Magnetization curves of an Ising model on the fcc lattice, with J₁, J₂ and J₃

The infinite fcc lattice consists of the integer points (x, y, z) with x + y + z even, with metric R² = x² + y² + z². Each site has a spin σ = ±1, and H = Σ J σᵢσⱼ, counting each pair once, with couplings labelled by symmetry class.

class | R² | example | pairs per site
1 | 2 | (0,0,0) to (1,1,0) | 6
2 | 4 | (0,0,0) to (2,0,0) | 3
3 | 6 | (0,0,0) to (2,1,1) | 12

Bound the least energy per site E₀ at each magnetization M from 0 to 1, for (J₁, J₂, J₃) = (10, −2, 7), (3, −1, 2), (10, −3, −1), (6, 1, 2), (10, 5, 1), (6, 3, 1) and (12, 3, −4).

With spatial averages M = ⟨σ⟩ and C = ⟨σᵢσⱼ⟩, the energy per site is E = 6J₁C₁ + 3J₂C₂ + 12J₃C₃. An inequality that holds in every state of a small cluster can be averaged over all the cluster's symmetry images. That makes it a linear constraint on these moments in any configuration, periodic or not. Below, a, b, c, … are the values on a cluster's sites, in order, and brackets give the classes of their pairs. Coexisting domains of two structures attain the chord between their points (M, E). Kanamori's method proves a chord to be E₀ by writing E minus the chord as a sum of nonnegative terms.

For (10, −2, 7), E = 60C₁ − 6C₂ + 84C₃. A search of periodic cells suggests these structures, with moments (M, C₁, C₂, C₃):
I: σ = −1 only where y ≡ 0 mod 2 (2-site cell, L1₀ order); (0, −1/3, 1, −1/3); E = −54
II: σ = −1 only where z ≡ 0 mod 3 (3-site cell); (1/3, 1/9, 5/9, −1/3); E = −74/3
III: σ = −1 only at (0,0,0), with periods (2,0,0), (0,2,0), (0,0,2) (4-site cell, L1₂ order); (1/2, 0, 1, 0); E = −6
IV: σ = +1 everywhere; (1, 1, 1, 1); E = 138

On the right triangle a (0,0,0), b (2,0,0), c (0,1,1) [ac in class 1; ab in 2; bc in 3], ⟨(b+c−a)²⟩ = 3 − 2C₁ − 2C₂ + 2C₃ ≥ 1, as the sum is odd, so L₁ = 1 − C₁ − C₂ + C₃ ≥ 0.
On the equilateral triangle a (1,2,−1), b (0,0,0), c (2,1,1) [all pairs in class 3], (a+b+c)² ≥ 1 gives L₂ = 1 + 3C₃ ≥ 0.
On the tetrahedron a (0,−1,−1), b (2,0,0), c (1,1,0), d (1,0,1) [bc, bd, cd in 1; ab, ac, ad in 3], ⟨(a+b+c+d−1)²⟩ = 5 − 8M + 6C₁ + 6C₃ ≥ 1, so L₃ = 2 − 4M + 3C₁ + 3C₃ ≥ 0.
Chord I–II is exact, as E − (88M − 54) = 6L₁ + 4L₂ + 22L₃ ≥ 0.
On (0,0,0), (2,1,1) [in class 3], L₄ = ⟨(1−a)(1−b)⟩ = 1 − 2M + C₃ ≥ 0.
Chord II–III is exact, as E − (112M − 62) = 6L₁ + 22L₃ + 12L₄ ≥ 0.
On (0,0,0), (1,1,0) [in class 1], L₅ = ⟨(1−a)(1−b)⟩ = 1 − 2M + C₁ ≥ 0.
Chord III–IV is exact, as E − (288M − 150) = 84L₄ + 60L₅ + 6(1 − C₂) ≥ 0.

So in a field, with energy E − hM, M = 0 for 0 < h < 88, M = 1/3 for 88 < h < 112, M = 1/2 for 112 < h < 288 and M = 1 for h > 288. A linear program at fixed M also bounds E₀, starting from the range that the one-site moment leaves each term alone (Fréchet's inequalities). The table gives its bound at the M of I, II and III as larger clusters are admitted, and the worst gap there, relative to the 54 by which I beats a random arrangement with the same M, which has E = 0.

M | 0 | 1/3 | 1/2 | gap
each term alone (Fréchet) | −150 | −54 | −6 | 178%
plus L on ≤ 3 sites | −94 | −54 | −6 | 74%
plus L on ≤ 4 sites | −54 | −74/3 | −6 | 0

For (3, −1, 2), E = 18C₁ − 3C₂ + 24C₃. The candidates are:
I: M = 0, E = −17
III: M = 1/2, E = −3
IV: M = 1, E = 39

Chord I–III is exact, as E − (28M − 17) = 3L₁ + 7L₃ ≥ 0.
Chord III–IV is exact, as E − (84M − 45) = 24L₄ + 18L₅ + 3(1 − C₂) ≥ 0.
So M = 0 for 0 < h < 28, M = 1/2 for 28 < h < 84 and M = 1 for h > 84. At M = 0 the linear program's bound, with Fréchet's inequalities always kept, drops from −17 to −29 without L₃. No other single L matters there.

For (10, −3, −1), E = 60C₁ − 9C₂ − 12C₃. The candidates are:
V: σ = −1 only where 2x + z ≡ 0, 1 mod 4 (4-site cell, chalcopyrite-like order); (0, −1/3, 1/3, 1/3); E = −27
VI: σ = −1 only where 2x + z ≡ 0 mod 4 (4-site cell, D0₂₂ order); (1/2, 0, 2/3, 1/3); E = −10
IV: M = 1, E = 39

On the sites of L₁, (a−b+c)² ≥ 1 gives L₆ = 1 + C₁ − C₂ − C₃ ≥ 0.
On the regular tetrahedron a (0,0,0), b (1,1,0), c (1,0,1), d (0,1,1) [all pairs in class 1], ⟨(a+b+c+d−1)²⟩ = 5 − 8M + 12C₁ ≥ 1, so L₇ = 1 − 2M + 3C₁ ≥ 0.
On the sites of L₃, ⟨(b+c+d−a−1)²⟩ = 5 − 4M + 6C₁ − 6C₃ ≥ 1, so L₈ = 2 − 2M + 3C₁ − 3C₃ ≥ 0.
Chord V–VI is exact, as E − (34M − 27) = 9L₆ + 16L₇ + L₈ ≥ 0.
Chord VI–IV is exact, as E − (98M − 59) = 48L₅ + 9L₆ + L₈ ≥ 0.
So M = 0 for 0 < h < 34, M = 1/2 for 34 < h < 98 and M = 1 for h > 98. At M = 0 the linear program's bound drops from −27 to −33 without L₆, −43 without L₇ and −29 without L₈. No other single L matters there.

For (6, 1, 2), E = 36C₁ + 3C₂ + 24C₃. The candidates are:
I: M = 0, E = −17
VII: σ = −1 only at (0,0,0), (0,1,1), (0,1,3), with periods (2,2,0), (2,0,2), (0,2,2) (8-site cell); (1/4, −1/6, 1/2, −1/6); E = −17/2
III: M = 1/2, E = 3
VIII: σ = −1 only at (0,0,0), with periods (2,2,0), (2,0,2), (0,2,2) (8-site cell); (3/4, 1/2, 1/2, 1/2); E = 63/2
IV: M = 1, E = 63

On a (1,0,−1), b (1,−1,0), c (0,0,0), d (2,0,0), e (1,1,0), f (0,−1,1), g (1,0,1), k (0,1,1) [ab, ac, ad, ae, bc, bd, bf, bg, ce, cf, cg, ck, de, dg, eg, ek, fg, gk in 1; ag, be, cd, fk in 2; af, ak, bk, df, dk, ef in 3], ⟨(a+b+c+d+e+f+g+k−1)²⟩ = 9 − 16M + 36C₁ + 8C₂ + 12C₃ ≥ 1, so L₉ = 2 − 4M + 9C₁ + 2C₂ + 3C₃ ≥ 0.
Chord I–VII is exact, as E − (34M − 17) = (13/2)L₃ + L₇ + (3/2)L₉ ≥ 0.
On the sites of L₉, ⟨(a+b+c+d+e+f+g+k−3)²⟩ = 17 − 48M + 36C₁ + 8C₂ + 12C₃ ≥ 1, so L₁₀ = 4 − 12M + 9C₁ + 2C₂ + 3C₃ ≥ 0.
Chord VII–III is exact, as E − (46M − 20) = (13/2)L₃ + L₇ + (3/2)L₁₀ ≥ 0.
On the sites of L₉, ⟨(a+b+c+d+e+f+g+k−5)²⟩ = 33 − 80M + 36C₁ + 8C₂ + 12C₃ ≥ 1, so L₁₁ = 8 − 20M + 9C₁ + 2C₂ + 3C₃ ≥ 0.
Chord III–VIII is exact, as E − (114M − 54) = (39/2)L₄ + (45/2)L₅ + (3/2)L₁₁ ≥ 0.
On (0,0,0), (2,0,0) [in class 2], L₁₂ = ⟨(1−a)(1−b)⟩ = 1 − 2M + C₂ ≥ 0.
Chord VIII–IV is exact, as E − (126M − 63) = 24L₄ + 36L₅ + 3L₁₂ ≥ 0.
So M = 0 for 0 < h < 34, M = 1/4 for 34 < h < 46, M = 1/2 for 46 < h < 114, M = 3/4 for 114 < h < 126 and M = 1 for h > 126. At M = 0 the linear program's bound drops from −17 to −20 without L₉. No other single L matters there.

For (10, 5, 1), E = 60C₁ + 15C₂ + 12C₃. The candidates are:
IX: σ = −1 only where x + y − z ≡ 0 mod 4 (2-site cell, L1₁ order); (0, 0, −1, 0); E = −15
X: σ = −1 only at (0,0,0), (1,0,1), (1,1,2), with periods (2,2,0), (2,0,2), (0,2,2) (8-site cell); (1/4, 0, −1/2, 0); E = −15/2
XI: σ = −1 only where 3x + 5y − z ≡ 0, 4 mod 12 (6-site cell); (1/3, 0, −1/3, 2/9); E = −7/3
XII: σ = −1 only at (0,0,0), with periods (1,0,1), (1,2,−1), (−1,2,1) (4-site cell); (1/2, 1/6, 0, 1/6); E = 12
XIII: σ = −1 only where 3x + 5y − z ≡ 0 mod 12 (6-site cell); (2/3, 1/3, 1/3, 5/9); E = 95/3
VIII: M = 3/4, E = 87/2
IV: M = 1, E = 87

On the regular octahedron a (1,0,−1), b (1,−1,0), c (0,0,0), d (2,0,0), e (1,1,0), f (1,0,1) [ab, ac, ad, ae, bc, bd, bf, ce, cf, de, df, ef in 1; af, be, cd in 2], ⟨(a+b+c+d+e+f−1)²⟩ = 7 − 12M + 24C₁ + 6C₂ ≥ 1, so L₁₃ = 1 − 2M + 4C₁ + C₂ ≥ 0.
Chord IX–X is exact, as E − (30M − 15) = 4L₉ + L₁₂ + 6L₁₃ ≥ 0.
Chord X–XI is exact, as E − (62M − 23) = 4L₁₀ + L₁₂ + 6L₁₃ ≥ 0.
On the sites of L₁₃, ⟨(a+b+c+d+e+f−3)²⟩ = 15 − 36M + 24C₁ + 6C₂ ≥ 1, so L₁₄ = 7 − 18M + 12C₁ + 3C₂ ≥ 0.
Chord XI–XII is exact, as E − (86M − 31) = 4L₁₀ + L₁₂ + 2L₁₄ ≥ 0.
Chord XII–XIII is exact, as E − (118M − 47) = 4L₁₁ + L₁₂ + 2L₁₄ ≥ 0.
Chord XIII–VIII is exact, as E − (142M − 63) = 24L₅ + 4L₁₁ + 7L₁₂ ≥ 0.
Chord VIII–IV is exact, as E − (174M − 87) = 12L₄ + 60L₅ + 15L₁₂ ≥ 0.
So M = 0 for 0 < h < 30, M = 1/4 for 30 < h < 62, M = 1/3 for 62 < h < 86, M = 1/2 for 86 < h < 118, M = 2/3 for 118 < h < 142, M = 3/4 for 142 < h < 174 and M = 1 for h > 174. At M = 0 the linear program's bound drops from −15 to −19 without L₉ and −19 without L₁₃. No other single L matters there.

For (6, 3, 1), E = 36C₁ + 9C₂ + 12C₃. The candidates are:
IX: M = 0, E = −9
X: M = 1/4, E = −9/2
XII: M = 1/2, E = 8
VIII: M = 3/4, E = 57/2
IV: M = 1, E = 57

Chord IX–X is exact, as E − (18M − 9) = 4L₉ + L₁₂ ≥ 0.
Chord X–XII is exact, as E − (50M − 17) = 4L₁₀ + L₁₂ ≥ 0.
Chord XII–VIII is exact, as E − (82M − 33) = 4L₁₁ + L₁₂ ≥ 0.
Chord VIII–IV is exact, as E − (114M − 57) = 12L₄ + 36L₅ + 9L₁₂ ≥ 0.
So M = 0 for 0 < h < 18, M = 1/4 for 18 < h < 50, M = 1/2 for 50 < h < 82, M = 3/4 for 82 < h < 114 and M = 1 for h > 114. At M = 0 the linear program's bound drops from −9 to −13 without L₉. No other single L matters there.

For (12, 3, −4), E = 72C₁ + 9C₂ − 48C₃. The candidates are:
V: M = 0, E = −37
XIV: σ = −1 only where x − z ≡ 0 mod 3 (3-site cell); (1/3, −1/9, 1/9, 1/3); E = −23
XIII: M = 2/3, E = 1/3
IV: M = 1, E = 33

On a (1,0,−1), b (0,1,−1), c (1,−1,0), d (2,0,0), e (−1,1,0), f (0,2,0), g (1,0,1), k (0,1,1), add these lines, whose means follow the arrows:
  −(c + d + e + f) → −4M
  ac + ad + be + bf + cd + cg + dg + ef + ek + fk − (ab + gk) → 8C₁
  ag + bk → 2C₂
  −(ae + af + bc + bd + ck + dk + eg + fg) − 2(ak + bg) → −12C₃
Over 2⁸ states the least sum is −6, so L₁₅ = 3 − 2M + 4C₁ + C₂ − 6C₃ ≥ 0.
Chord V–XIV is exact, as E − (42M − 37) = 12L₈ + 7L₁₃ + 2L₁₅ ≥ 0.
Chord XIV–XIII is exact, as E − (70M − 139/3) = 12L₈ + (7/3)L₁₄ + 2L₁₅ ≥ 0.
Chord XIII–IV is exact, as E − (98M − 65) = 24L₅ + 16L₈ + 9L₁₂ ≥ 0.
So M = 0 for 0 < h < 42, M = 1/3 for 42 < h < 70, M = 2/3 for 70 < h < 98 and M = 1 for h > 98. At M = 0 the linear program's bound drops from −37 to −559/15 without L₁₃ and −41 without L₁₅. No other single L matters there.

The searches whose results were kept took 0.2 s, with candidate clusters and inequalities already listed.